Second-order bounds on the C2–C3 spin correlation in NH₂CHCHCHCHCHCHBH₂

C₆H₁₀BN is the planar all-trans zigzag NH₂–CH–CH–CH–CH–CH–CH–BH₂, numbered 1 to 8 in that order. Its chain bonds lie in the yz plane at ±30° to +y, with the even atoms towards +z, and all its angles are 120°. It has N1–C2 = 1.36, C2–C3 = 1.37, C3–C4 = 1.44, C4–C5 = 1.37, C5–C6 = 1.44, C6–C7 = 1.38, C7–B8 = 1.53, N–H = 1.01, C–H = 1.09 and B–H = 1.19 Å. Ĥ is the Coulomb Hamiltonian of 8 π electrons (50 more are frozen) in 8 orbitals: π₁² π₂² π₃² π₄² of Hartree–Fock (RHF) in cc-pVDZ, and the 4 virtual π combinations closest to the STO-3G space. Its rounded integrals define a finite-basis problem, not the continuum one. Energies are in Eh, with totals counted from E(RHF) = −312.120 Eh. The Fock levels are π₁ −0.525 (54% on N1), π₂ −0.445 (30% on C5), π₃ −0.359 (25% on C7), π₄ −0.254 (23% on C5), π₅ 0.146 (25% on B8), π₆ 0.263 (31% on B8), π₇ 0.365 and π₈ 0.432 (23% on C6). Percentages are uncertified weights of orbitals on atoms and, below, of vectors in excitations i → a of the RHF determinant (only the largest are listed).

ψ is the lowest of 1764 ¹A′ states (in Cs), and A is the C2–C3 spin correlation, the scalar product of the π spins on the two atoms. Operators are projected on these states. Atomic orbitals are the valence STO-3G functions, projected on the active orbitals and Löwdin-orthogonalized. Enclose ⟨A⟩ in ψ with a width quadratic in the error of the trial states φ: configuration interaction truncated by excitation rank. A sharp floor under the second level may be used. Bounds are rounded outwards. Widths are taken from the printed bounds; other table entries, intermediate steps and diagnostics use unrounded values.

As exceptions, shares of the width and ratios quoted in the text come from the printed numbers. The bound s on the sine of φ's angle to ψ is rounded up.

On the ¹A′ states, verified factorizations give A₋ = −0.75 ≤ A ≤ A₊ = 0.25. The second ¹A′ level (82% π₄ → π₅), rounded down, is β = 0.174. A verified Cholesky factorization of Ĥ − β plus a rank-one term proves that only ψ lies below it (this step needs the whole matrix, and is not timed below). Let E and a be the means in φ, r = (Ĥ − E)φ, σ = ‖r‖ and f = (A − a)φ. By Temple and Eckart, the sine of φ's angle to ψ is at most s = σ/√(σ² + (β − E)²).

For x ⊥ φ, subtracting [Ĥ, |x⟩⟨φ| − |φ⟩⟨x|] from A leaves ⟨A⟩ unchanged since ψ is an eigenstate (the hypervirial theorem). In φ, the mean becomes a′ = a − 2⟨r, x⟩ and the spread ρ = ‖f − Kx‖, where K is Ĥ − E projected off φ. Splitting ψ along and across φ then puts ⟨A⟩ between a′ ∓ 2sρ + s²(A∓ − a′ ∓ 2σ‖x‖), and solving Kx ≈ f removes the term linear in s.

CISDTQ5 has E = −0.0668 and σ = 0.009956, so s = 0.009956/√(0.009956² + 0.2408²) ≈ 0.0414. It has a = −0.35876, ‖f‖ = 0.3817 and ⟨r, f⟩ = 7.77×10⁻⁵. On f, K has mean 0.65450 and root mean square 0.71125, so the best multiple is x = (0.65450/0.71125²) f = 1.29 f, with ρ = 0.3817×√(1 − (0.65450/0.71125)²) ≈ 0.149. With x minimizing ρ among m vectors f, Kf, …:
m | ms | ρ | ‖x‖ | a′ | 2sρ | lower | upper
0 | – | 0.382 | 0 | −0.35876 | 0.0315 | −0.391 | −0.326
1 | 7 | 0.149 | 0.494 | −0.35896 | 0.0123 | −0.372 | −0.345
2 | 14 | 0.0685 | 0.703 | −0.35894 | 0.00566 | −0.366 | −0.352
4 | 21 | 0.0217 | 0.804 | −0.35895 | 0.00180 | −0.3615 | −0.3560
8 | 30 | 0.00392 | 0.827 | −0.35896 | 0.000324 | −0.3600 | −0.3575
16 | 42 | 0.000149 | 0.828 | −0.35897 | 1.23×10⁻⁵ | −0.3597 | −0.3578
32 | 64 | 1.36×10⁻⁷ | 0.828 | −0.35897 | 1.13×10⁻⁸ | −0.3597 | −0.3579

At m = 16 the bounds are −0.35897 − 1.23×10⁻⁵ − 0.00171×(0.391 + 0.016) and −0.35897 + 1.23×10⁻⁵ + 0.00171×(0.609 + 0.016). The two terms in ρ are then 1.3% of the width, against 97% at m = 0. The last x is 18% π₄ → π₅, 12% π₃ → π₅ and 11% π₃ → π₆, and its largest contributions to a′ − a are −1.5×10⁻⁵ (π₂² π₃² π₄² → π₅² π₆ π₇ π₈²), −1.1×10⁻⁵ (π₂² π₃² π₄² → π₅² π₆² π₇ π₈) and −1.0×10⁻⁵ (π₂² π₃² π₄² → π₅ π₆ π₇² π₈²).

Diagonalization gives −0.3589668, from which these errors are counted. Each row uses the first m within 15% of its best width (before clipping to A's range), and the last column divides its width by 0.103, the distance from RHF's −0.256 to the uncertified true −0.359 (A₋ or A₊ marks a bound no better than that):
φ | dimension | σ | s | error of a | of the last a′ | width at m = 0 | m used | lower | upper | relative width
RHF | 1 | 0.225 | 0.791 | 0.10 | −0.017 | 1.0 | 2 | A₋ | A₊ | 9.7
CISD | 153 | 0.0737 | 0.298 | 0.014 | 0.00026 | 0.55 | 8 | −0.41 | −0.29 | 1.2
CISDT | 569 | 0.0701 | 0.284 | 0.010 | 9.3×10⁻⁵ | 0.52 | 8 | −0.41 | −0.29 | 1.2
CISDTQ | 1195 | 0.0117 | 0.0486 | 0.00036 | 1.6×10⁻⁶ | 0.077 | 16 | −0.3600 | −0.3574 | 0.025
CISDTQ5 | 1611 | 0.00996 | 0.0414 | 0.00021 | −5.8×10⁻⁷ | 0.065 | 16 | −0.3597 | −0.3578 | 0.018
CISDTQ56 | 1747 | 0.000101 | 0.000419 | <10⁻⁸ | <10⁻⁸ | 0.00065 | 32 | −0.3589669 | −0.3589666 | 2.9×10⁻⁶

From CISD to CISDTQ56, s falls 710-fold, the plain width 850-fold and the corrected one 400000-fold. The RHF value, −0.25593698, is first excluded by CISD, and CISDTQ56 proves that correlation in this space lowers ⟨A⟩ by 0.1030296 to 0.1030300. ⟨A⟩ is negative, as CISD is the first to prove. Since separable states of two orbitals cannot go below −1/4, these two are entangled.

Changing C4–C5 from 1.37 Å, with new orbitals, CISDTQ56 gives:
C4–C5 | RHF | range | s | m | ρ | a′ | lower | upper
1.20 Å | −0.27 | [−0.75, 0.25] | 0.00027 | 32 | 4.0×10⁻⁸ | −0.3757506 | −0.3757507 | −0.3757505
1.50 Å | −0.24 | [−0.75, 0.25] | 0.00060 | 32 | 2.6×10⁻⁷ | −0.3453301 | −0.3453303 | −0.3453298
1.60 Å | −0.23 | [−0.75, 0.25] | 0.00081 | 32 | 4.3×10⁻⁷ | −0.3345874 | −0.3345877 | −0.3345869

So ⟨A⟩ rises at each step from 1.20 Å to 1.60 Å.